Bound states of a waveguide dead end with one lead

· · ↑ · · · · ·
· · A B · C · ·
· · · D · E F ·
G · H I J K · ·
L M N · O P Q R
· S · · · · · ·

A to S are unit squares. The arrow continues its row or column to infinity. With hard walls, bound the eigenvalues λₙ of −∇² below the continuum.

Bounds are rounded outwards (lower ones down, upper ones up). Gaps and binding energies come from the printed numbers.

The lead is 1 wide, so the continuum's edge is π² = 9.869604. Cutting off the lead and separating these pieces, with Neumann conditions on all sides that aren't entirely wall, can only lower any level that lies below the edge:

piece | size | hard on | levels/π²
AB, EF | 2×1 | left, right | (1/2)² + 0 = 1/4; too high: 1 + 0 = 1
C, G | 1×1 | left, right, top | too high: 1 + (1/2)² = 5/4
D | 1×1 | left, right | too high: 1 + 0 = 1
HIJK | 4×1 | left, right | (1/4)² + 0 = 1/16; (1/2)² + 0 = 1/4; (3/4)² + 0 = 9/16; too high: 1 + 0 = 1
LMN | 3×1 | left, right | (1/3)² + 0 = 1/9; (2/3)² + 0 = 4/9; too high: 1 + 0 = 1
OP | 2×1 | left, bottom | (1/4)² + (1/2)² = 5/16; (3/4)² + (1/2)² = 13/16; too high: (5/4)² + (1/2)² = 29/16
QR | 2×1 | right, bottom, top | too high: (1/4)² + 1 = 17/16
S | 1×1 | left, right, bottom | too high: 1 + (1/2)² = 5/4

With nine values below 1, at most nine levels lie there. Hard walls around JKOP (2×2, with 1/2) prove at least one.

Cut each lead off. A hard wall at the cut raises the levels. A Robin wall with the coefficient κ = √(t − ε), where t is that lead's threshold, can only lower any level that lies below the energy ε. With ε at the edge, finite elements (Lehmann–Goerisch from below, Ritz from above) bracket the count:

lead kept, in widths | Robin levels ≥ | hard levels ≤ | count | time
0 | 4.267, 7.218, 7.611, 7.876, 8.058, 9.411, 10.14 | 4.268, 7.233, 7.735, 8.049, 9.413, 9.524, 10.33 | 6 | 0.6 s
1/2 | 4.267, 7.228, 7.717, 8.043, 8.410, 9.411, 10.13 | 4.268, 7.231, 7.728, 8.047, 8.874, 9.414, 10.21 | 6 | 0.6 s
3/2 | 4.267, 7.229, 7.722, 8.045, 8.583, 9.412, 10.12 | 4.268, 7.231, 7.724, 8.047, 8.632, 9.414, 10.18 | 6 | 0.7 s

Putting ε at each level gives the lower bounds below, and trial tails that decay at the rate κ give the upper ones. Binding is the edge minus the upper bound.

n | κ | lower | upper | binding/edge | gap/binding
1 | 2.366 | 4.26765 | 4.26769 | 56.8% | 0.00071%
2 | 1.624 | 7.22983 | 7.23001 | 26.7% | 0.0068%
3 | 1.464 | 7.72328 | 7.72351 | 21.7% | 0.011%
4 | 1.35 | 8.04551 | 8.04578 | 18.5% | 0.015%
5 | 1.123 | 8.60598 | 8.60656 | 12.8% | 0.046%
6 | 0.6753 | 9.41266 | 9.41329 | 4.62% | 0.14%

So exactly six levels lie below the edge. The maps give the trial probabilities in percent (uncertified), with the sign of ψ, or ± where both signs matter.

n = 1, with under 1% in the lead:
 ·  · <1 <1  · <1  ·  ·
 ·  ·  · <1  ·  1 <1  ·
<1  · <1  1 26 27  ·  ·
<1 <1 <1  · 20 24  1 <1
 · <1  ·  ·  ·  ·  ·  ·

n = 2, with under 1% in the lead:
  ·   ·  <1  +1   ·  <1   ·   ·
  ·   ·   ·  +5   ·  <1  <1   ·
 +1   · +15 +21  +3  −1   ·   ·
 +6 +26 +16   ·  <1  −1  <1  <1
  ·  +4   ·   ·   ·   ·   ·   ·

n = 3, with under 1% in the lead (rounding makes the sum 98%):
  ·   ·  −1  −2   ·  <1   ·   ·
  ·   ·   ·  −8   ·  +4  +1   ·
 +1   ·  −3 −25  −6  +2   ·   ·
 +9 +26  +3   ·  <1  +2  <1  <1
  ·  +5   ·   ·   ·   ·   ·   ·

n = 4, with under 1% in the lead:
  ·   ·  <1  <1   ·  +7   ·   ·
  ·   ·   ·  +1   · +56 +12   ·
 <1   ·  +1  +2  ±1 +10   ·   ·
 <1  −1  <1   ·  −4  −4  −1  <1
  ·  <1   ·   ·   ·   ·   ·   ·

n = 5, with 14% in the lead:
  ·   · +38 +34   ·  <1   ·   ·
  ·   ·   ·  +6   ·  <1  <1   ·
 <1   ·  −2  −2  −1  <1   ·   ·
 +1  +1  <1   ·  <1  +1  <1  <1
  ·  <1   ·   ·   ·   ·   ·   ·

n = 6, with under 1% in the lead:
  ·   ·  <1  <1   ·  <1   ·   ·
  ·   ·   ·  <1   ·  <1  <1   ·
 −2   · +16  ±3 −17  ±2   ·   ·
 −9  ±4 +12   ·  −3 +20 +10  +1
  ·  −1   ·   ·   ·   ·   ·   ·